Limits on short-range order in an alloy on the layered tetragonal lattice

The infinite layered tetragonal lattice consists of the integer points (x, y, z), with metric R² = 2x² + 2y² + 3z². A fraction θ of the sites hold solute atoms (n = 1), and the rest host atoms (n = 0). Each symmetry class of pairs has a mean P = ⟨nᵢnⱼ⟩ and a Warren–Cowley parameter α = (P − θ²)/(θ − θ²).

class | R² | example | pairs per site
1 | 2 | (0,0,0) to (1,0,0) | 2
2 | 3 | (0,0,0) to (0,0,1) | 1
4 | 5 | (0,0,0) to (1,0,1) | 4

Bound α₄ from both sides, over all arrangements with (θ, α₁, α₂) = (1/2, 0.05, −1), (1/6, 0.75, 0.6), (1/3, −0.15, −0.5), (1/3, 0.05, −0.05) or (1/4, 0, 0.6).

An inequality that holds in every state of a small cluster can be averaged over all the cluster's symmetry images. That makes it a linear constraint on the moments (θ, P₁, P₂, P₄) in any configuration, periodic or not. Below, a, b, c, … are the values on a cluster's sites, in order, and brackets give the classes of their pairs. Coexisting domains of periodic structures attain any weighted mean of their moments.

For (1/2, 0.05, −1), P = (1 + α)/4.
Trivially P₁ ≥ 0, so α₁ ≥ −1. Let I be solute atoms only where x + y ≡ 0 mod 2 (2-site cell, space group P4/mmm), with moments (1/2, 0, 1/2, 0). Pure I attains it.
On the pair a (0,0,0), b (1,0,0) [in class 1], L₁ = ⟨b(1−a)⟩ = θ − P₁ ≥ 0.
P₁ = θ − L₁ ≤ 1/2, so α₁ ≤ 1. Let II be the pure host, with moments (0, 0, 0, 0). Let III be the pure solute, with moments (1, 1, 1, 1). The mixture (1/2) II + (1/2) III attains it.

Now fix α₁ = 0.05, so that P₁ = 21/80.
Trivially P₂ ≥ 0, so α₂ ≥ −1. Let IV be solute atoms only where x + y + z ≡ 0 mod 2 (2-site cell, space group I4/mmm), with moments (1/2, 0, 0, 1/2). Let V be solute atoms only where z ≡ 0 mod 2 (2-site cell, space group P4/mmm), with moments (1/2, 1/2, 0, 0). The mixture (19/40) IV + (21/40) V attains it.
On (0,0,0), (0,0,1) [in class 2], L₂ = ⟨b(1−a)⟩ = θ − P₂ ≥ 0.
P₂ = θ − L₂ ≤ 1/2, so α₂ ≤ 1. The mixture (21/80) II + (19/40) I + (21/80) III attains it.

Now fix α₂ = −1, so that P₁ = 21/80 and P₂ = 0.
On the right triangle a (0,0,0), b (1,0,0), c (0,0,1) [ab in class 1; ac in 2; bc in 4], the integer N = a+b+c has ⟨N⟩ = 3θ and ⟨N²⟩ = 3θ + 2P₁ + 2P₂ + 2P₄, so (N−1)(N−2) ≥ 0 gives L₃ = 1 − 3θ + P₁ + P₂ + P₄ ≥ 0.
P₄ = 3θ + L₃ − 1 − P₁ − P₂ ≥ 19/80, so α₄ ≥ −1/20. The mixture (19/40) IV + (21/40) V attains it.
On the sites of L₃, (a−b+c)(a−b+c−1) ≥ 0 gives L₄ = θ − P₁ + P₂ − P₄ ≥ 0.
P₄ = θ − P₁ + P₂ − L₄ ≤ 19/80, so α₄ ≤ −1/20. The mixture (19/40) IV + (21/40) V attains it. That forces α₄ = −1/20.

For (1/6, 0.75, 0.6), P = (1 + 5α)/36, so P₁ = 19/144 and P₂ = 1/9.
On the sites of L₃, (b+c−a)(b+c−a−1) ≥ 0 gives L₅ = θ − P₁ − P₂ + P₄ ≥ 0.
P₄ = P₁ + P₂ + L₅ − θ ≥ 11/144, so α₄ ≥ 7/20. The mixture (107/144) II + (5/72) I + (1/9) V + (11/144) III attains it.
P₄ = θ − P₁ + P₂ − L₄ ≤ 7/48, so α₄ ≤ 17/20. The mixture (7/9) II + (5/72) IV + (1/24) V + (1/9) III attains it. These bounds on α₄ span 42% of a lone pair's range, −1/5 to 1. They rule out α₄ = 0.

For (1/3, −0.15, −0.5), P = (1 + 2α)/9, so P₁ = 7/90 and P₂ = 0.
On the rectangle a (0,0,0), b (1,0,0), c (0,0,1), d (1,0,1) [ab, cd in 1; ac, bd in 2; ad, bc in 4], N = a+b+c+d has ⟨N⟩ = 4θ and ⟨N²⟩ = 4θ + 4P₁ + 4P₂ + 4P₄, so (N−1)(N−2) ≥ 0 gives L₆ = 1 − 4θ + 2P₁ + 2P₂ + 2P₄ ≥ 0.
P₄ = (4θ + L₆ − 1 − 2P₁ − 2P₂)/2 ≥ 4/45, so α₄ ≥ −1/10. Let VI be solute atoms only where 2x + 2y + z ≡ 0 mod 4 (4-site cell, space group I4/mmm), with moments (1/4, 0, 0, 0). The mixture (2/3) VI + (8/45) IV + (7/45) V attains it.
P₄ = θ − P₁ + P₂ − L₄ ≤ 23/90, so α₄ ≤ 13/20. The mixture (1/3) II + (23/45) IV + (7/45) V attains it. These bounds on α₄ span 50% of a lone pair's range, −1/2 to 1.

For (1/3, 0.05, −0.05), P = (1 + 2α)/9, so P₁ = 11/90 and P₂ = 1/10.
Trivially P₄ ≥ 0, so α₄ ≥ −1/2. The mixture (1/9) II + (4/9) VI + (1/5) I + (11/45) V attains it.
P₄ = θ − P₁ + P₂ − L₄ ≤ 14/45, so α₄ ≤ 9/10. The mixture (13/30) II + (19/45) IV + (2/45) V + (1/10) III attains it. These bounds on α₄ span 93% of a lone pair's range, −1/2 to 1.

For (1/4, 0, 0.6), P = (1 + 3α)/16, so P₁ = 1/16 and P₂ = 7/40.
Trivially P₄ ≥ 0, so α₄ ≥ −1/3. The mixture (19/40) II + (1/20) VI + (7/20) I + (1/8) V attains it.
On the sites of L₃, (a+b−c)(a+b−c−1) ≥ 0 gives L₇ = θ + P₁ − P₂ − P₄ ≥ 0.
P₄ = θ + P₁ − P₂ − L₇ ≤ 11/80, so α₄ ≤ 2/5. The mixture (9/16) II + (3/20) IV + (9/40) I + (1/16) III attains it. These bounds on α₄ span 55% of a lone pair's range, −1/3 to 1.

The searches whose results were kept took under 0.01 s, with candidate clusters and inequalities already listed.